Testing a trial state with one node for a quadratic-plus-quartic potential in three dimensions

(a) A particle in three dimensions has H = −∇² + V with V = r⁴/2 + r² (ħ²/2m = 1). E₀ < E₁ < … are its levels among radial states. Here ∇²ψ = ψ″ + 2ψ′/r, with weight r². The state ψ = (r² − 1/2)φ with φ = e^(−r²) has as many nodes as the eigenfunction of E₁, and mean energy C. Prove or refute the claim E₁ ≤ C.
(b) E₀ < E₁ < … are its levels with angular momentum ℓ = 2. Writing ψ = r²Yf(r), with Y a spherical harmonic, makes f a radial function in 7 dimensions, with ∇²f = f″ + 6f′/r and weight r⁶. The state f = (r² − 4/3)φ with φ = e^(−r²) has as many nodes as the eigenfunction of E₁, and mean energy C. The rest is as in (a).

Bounds are rounded outwards (lower ones down, upper ones up), and C is rounded towards E₁. Gaps and percentages come from the rounded numbers as printed.

(a) The variational principle covers the trial state only if it is orthogonal to the exact lowest state. Here ψ′/φ = 3r − 2r³. Averaging over the normalized φ², ⟨rⁿ⁺²⟩/⟨rⁿ⟩ = (n + 3)/4, so ⟨r²⟩ = 3/4, ⟨r⁴⟩ = 15/16, ⟨r⁶⟩ = 105/64 and ⟨r⁸⟩ = 945/256. Then
  norm = ⟨r⁴ − r² + 1/4⟩ = 15/16 − 3/4 + 1/4 = 7/16
  kinetic = ⟨4r⁶ − 12r⁴ + 9r²⟩ = 105/16 − 45/4 + 27/4 = 33/16
  potential = ⟨r⁸/2 + r⁶/2 − 7r⁴/8 + r²/4⟩ = 945/512 + 105/128 − 105/128 + 3/16 = 1041/512
so C = (33/16 + 1041/512)/(7/16) = 2097/224 < 9.37.

The harmonic potential V₀ = 25r²/9 has levels eₙ = (5/3)(4n + 3). Since
  V − V₀ + 128/81 = r⁴/2 − 16r²/9 + 128/81 = (1/2)(r² − 16/9)² ≥ 0
min–max gives E₁ ≥ 35/3 − 128/81 = 817/81. That exceeds C, so the claim is false.

A second Ritz value is always an upper bound. Take φ = e^(−7r²/8) and the orthogonal χ = (r² − 6/7)φ. Matrix elements are taken as (g, Hh) = ∫(g′h′ + Vgh). Averaging over the normalized φ², ⟨rⁿ⁺²⟩/⟨rⁿ⟩ = 2(n + 3)/7, so ⟨r²⟩ = 6/7, ⟨r⁴⟩ = 60/49, ⟨r⁶⟩ = 120/49 and ⟨r⁸⟩ = 2160/343. Then
  (φ, Hφ) = ⟨r⁴/2 + 65r²/16⟩ = 30/49 + 195/56 = 1605/392
  (φ, Hχ) = ⟨r⁶/2 + 407r⁴/112 − 391r²/56⟩ = 60/49 + 6105/1372 − 1173/196 = −213/686
  (χ, Hχ) = ⟨r⁸/2 + 359r⁶/112 − 2665r⁴/196 + 2545r²/196⟩ = 1080/343 + 5385/686 − 39975/2401 + 7635/686 = 13155/2401
  ‖χ‖² = ⟨r⁴ − 12r²/7 + 36/49⟩ = 60/49 − 72/49 + 36/49 = 24/49
The Ritz values solve (E − 1605/392)(E − 4385/392) = 15123/76832, so E₀ ≤ 2995/392 − √((695/196)² + 15123/76832) < 4.07 and E₁ ≤ 2995/392 + √((695/196)² + 15123/76832) < 11.22.

So 10.08 ≤ E₁ ≤ 11.22, a gap of 16% of the spacing E₁ − E₀ (7.06). Numerically (uncertified) E₁ ≈ 11.115. On the same scale the lower bound misses it by 15%, and the upper by 1.5%.

(b) Here f′/φ = 14r/3 − 2r³. Averaging over the normalized φ², ⟨rⁿ⁺²⟩/⟨rⁿ⟩ = (n + 7)/4, so ⟨r²⟩ = 7/4, ⟨r⁴⟩ = 63/16, ⟨r⁶⟩ = 693/64 and ⟨r⁸⟩ = 9009/256. Then
  norm = ⟨r⁴ − 8r²/3 + 16/9⟩ = 63/16 − 14/3 + 16/9 = 151/144
  kinetic = ⟨4r⁶ − 56r⁴/3 + 196r²/9⟩ = 693/16 − 147/2 + 343/9 = 1141/144
  potential = ⟨r⁸/2 − r⁶/3 − 16r⁴/9 + 16r²/9⟩ = 9009/512 − 231/64 − 7 + 28/9 = 46529/4608
so C = (1141/144 + 46529/4608)/(151/144) = 83041/4832 < 17.19.

The harmonic potential V₀ = 4r² has levels eₙ = 2(4n + 7). Since
  V − V₀ + 9/2 = r⁴/2 − 3r² + 9/2 = (1/2)(r² − 3)² ≥ 0
min–max gives E₁ ≥ 22 − 9/2 = 35/2. That exceeds C, so the claim is false.

Take φ = e^(−r²) and the orthogonal χ = (r² − 7/4)φ. Averaging over the normalized φ², ⟨rⁿ⁺²⟩/⟨rⁿ⟩ = (n + 7)/4, so ⟨r²⟩ = 7/4, ⟨r⁴⟩ = 63/16, ⟨r⁶⟩ = 693/64 and ⟨r⁸⟩ = 9009/256. Then
  (φ, Hφ) = ⟨r⁴/2 + 5r²⟩ = 63/32 + 35/4 = 343/32
  (φ, Hχ) = ⟨r⁶/2 + 33r⁴/8 − 51r²/4⟩ = 693/128 + 2079/128 − 357/16 = −21/32
  (χ, Hχ) = ⟨r⁸/2 + 13r⁶/4 − 767r⁴/32 + 533r²/16⟩ = 9009/512 + 9009/256 − 48321/512 + 3731/64 = 4277/256
  ‖χ‖² = ⟨r⁴ − 7r²/2 + 49/16⟩ = 63/16 − 49/8 + 49/16 = 7/8
The Ritz values solve (E − 343/32)(E − 611/32) = 63/128, so E₀ ≤ 477/32 − √((67/16)² + 63/128) < 10.67 and E₁ ≤ 477/32 + √((67/16)² + 63/128) < 19.16.

So 17.50 ≤ E₁ ≤ 19.16, a gap of 20% of the spacing E₁ − E₀ (8.40). Numerically (uncertified) E₁ ≈ 19.036. On the same scale the lower bound misses it by 18%, and the upper by 1.5%.